Barta bounds for the odd (1,1) level of charges 3 and 2 in a plane at R = 2

An electron in ℝ² has H = −½Δ − 3/r_A − 2/r_B in atomic units, with A and B fixed 2 apart. With ξ = (r_A+r_B)/2 and η = (r_B−r_A)/2, the odd (1,1) state is y f(ξ)g(η), y being the coordinate across the axis, where f has one node and g has one node. We enclose its energy E without any integral.

Bounds are rounded outwards (lower ones down, upper ones up). Gaps come from the printed bounds.

For E = −(1/2)p², 2r_Ar_B(H−E) acts on fg as the sum of
X = −(ξ²−1)∂² − 3ξ∂ + p²(ξ²−1) − 10ξ and Y = −(1−η²)∂² + 3η∂ + p²(1−η²) − 2η.
X's second eigenvalue α and Y's second β grow with p and cancel at this level, so α + β ≥ 0 at some p proves E ≥ −(1/2)p². Barta's inequality, applied between the nodes, keeps them within the ranges of Xf/f and Yg/g for trial functions with the right numbers of nodes. These ratios have poles unless Xf and Yg vanish at the nodes.

From below, take p = 1.45, t = (ξ−1)/(ξ+1) in [0,1), and f = (ξ+1)^(1.95) e^(−1.45ξ)h(t). Then Xf/f has the term (2.9×3.45 − 10)ξ ≥ 0.005, and the rest is −8.58 − 4.7775t − [t(1−t)²h″ + (1.5 − 3.9t − 3.4t²)h′]/h. Put h = (t−0.312)exp(∫v dt) with v ≈ 0.1617, which makes Xf vanish at 0.312. That makes the rest
−4.0149 − 0.2269t + 0.2787t² − 0.0262t³,
whose turning and end values are −4.0149 at t = 0, −4.0630 at 0.43 and −3.9892 at 1. Adding the ξ term's 0.005, α ≥ −4.059.
Put g = (η−0.3)exp(∫v dη) with v = ℓ + (η−0.3)(0.34), where ℓ ≈ 0.4945 has the least degree that makes Yg vanish at 0.3. Then Yg/g = 2.1025 − 2η − 2.1025η² − (1−η²)(0.4941 + 0.2669η + 0.1156η²) + 3η(0.3925 + 0.34η) − (−2.6167 − 0.9890η − 0.68η²), the last bracket coming from differentiating the factor (η−0.3). That is
4.2251 − 0.1004η − 0.0240η² + 0.2669η³ + 0.1156η⁴,
whose turning and end values are 4.1502 at η = −1, 4.2477 at −0.36, 4.2002 at 0.35 and 4.4832 at 1. So β ≥ 4.150, α + β ≥ 0.091, and E ≥ −(1/2)(1.45)² ≥ −1.052. Here and below, coefficients are shown rounded, but each step and value uses the exact ones.

From above, take p = 1.425, and f = (ξ+1)^(2) e^(−1.425ξ)h(t). Then Xf/f has the term (2.85×3.5 − 10)ξ ≤ −0.025, and the rest is −8.7 − 5t − [t(1−t)²h″ + (1.5 − 3.7t − 3.5t²)h′]/h. Put h = (t−0.322)exp(∫v dt) with v ≈ 0.1834, which makes Xf vanish at 0.322. That makes the rest
−4.3167 − 0.2395t + 0.3424t² − 0.0336t³,
whose turning and end values are −4.3167 at t = 0, −4.3602 at 0.37 and −4.2475 at 1. Adding the ξ term's −0.025, α ≤ −4.272.
Put g = (η−0.28)exp(∫v dη) with v = ℓ + (η−0.28)(0.32), where ℓ ≈ 0.4557 has the least degree that makes Yg vanish at 0.28. Then Yg/g = 2.0306 − 2η − 2.0306η² − (1−η²)(0.4541 + 0.2343η + 0.1024η²) + 3η(0.3661 + 0.32η) − (−2.6152 − 0.9115η − 0.64η²)
= 4.1918 − 0.2245η − 0.0790η² + 0.2343η³ + 0.1024η⁴,
whose turning and end values are 4.2054 at η = −1, 4.2618 at −0.54, 4.0923 at 0.58 and 4.2251 at 1. So β ≤ 4.262, α + β ≤ −0.01, and E ≤ −(1/2)(1.425)² ≤ −1.015.

At p = 1.45, α's floor −4.059 becomes −5.29 with the node 0.312 at 0.302 and −4.47 with the node 0.312 at 0.322. At p = 1.45, β's floor 4.150 becomes 3.91 with the node 0.3 at 0.25, 3.80 with the node 0.3 at 0.35 and 2.82 without the coefficient 0.34. Without (ξ+1)^(1.95), Xf/f would fall like −5.65ξ and give no bound.

Tuning p, the nodes and the polynomials in the two exponents, of the listed degrees in t and η, gives these bounds on E. It starts from a fit to the finite-difference results below. The slack is how far the floors lie under α and β at the true p.
degrees | lower | upper | gap/(−E) | slack under α, β | time
1, 1 | −1.14 | −0.95 | 18% | 0.01, 1 | 90 ms
1, 2 | −1.040 | −1.024 | 1.6% | 0.01, 0.07 | 80 ms
2, 3 | −1.0325 | −1.0306 | 0.18% | 0.001, 0.006 | 80 ms
2, 4 | −1.03204 | −1.03160 | 0.043% | 0.001, 0.002 | 80 ms
3, 5 | −1.031759 | −1.031738 | 0.0020% | 1×10⁻⁵, 0.0001 | 90 ms
4, 7 | −1.03174955 | −1.03174925 | 2.9×10⁻⁵% | 1×10⁻⁶, <10⁻⁶ | 0.1 s

Finite differences, uncertified, give E ≈ −1.03175 and α = −β ≈ −4.230, with f vanishing at t ≈ 0.318 and g vanishing at η ≈ 0.290.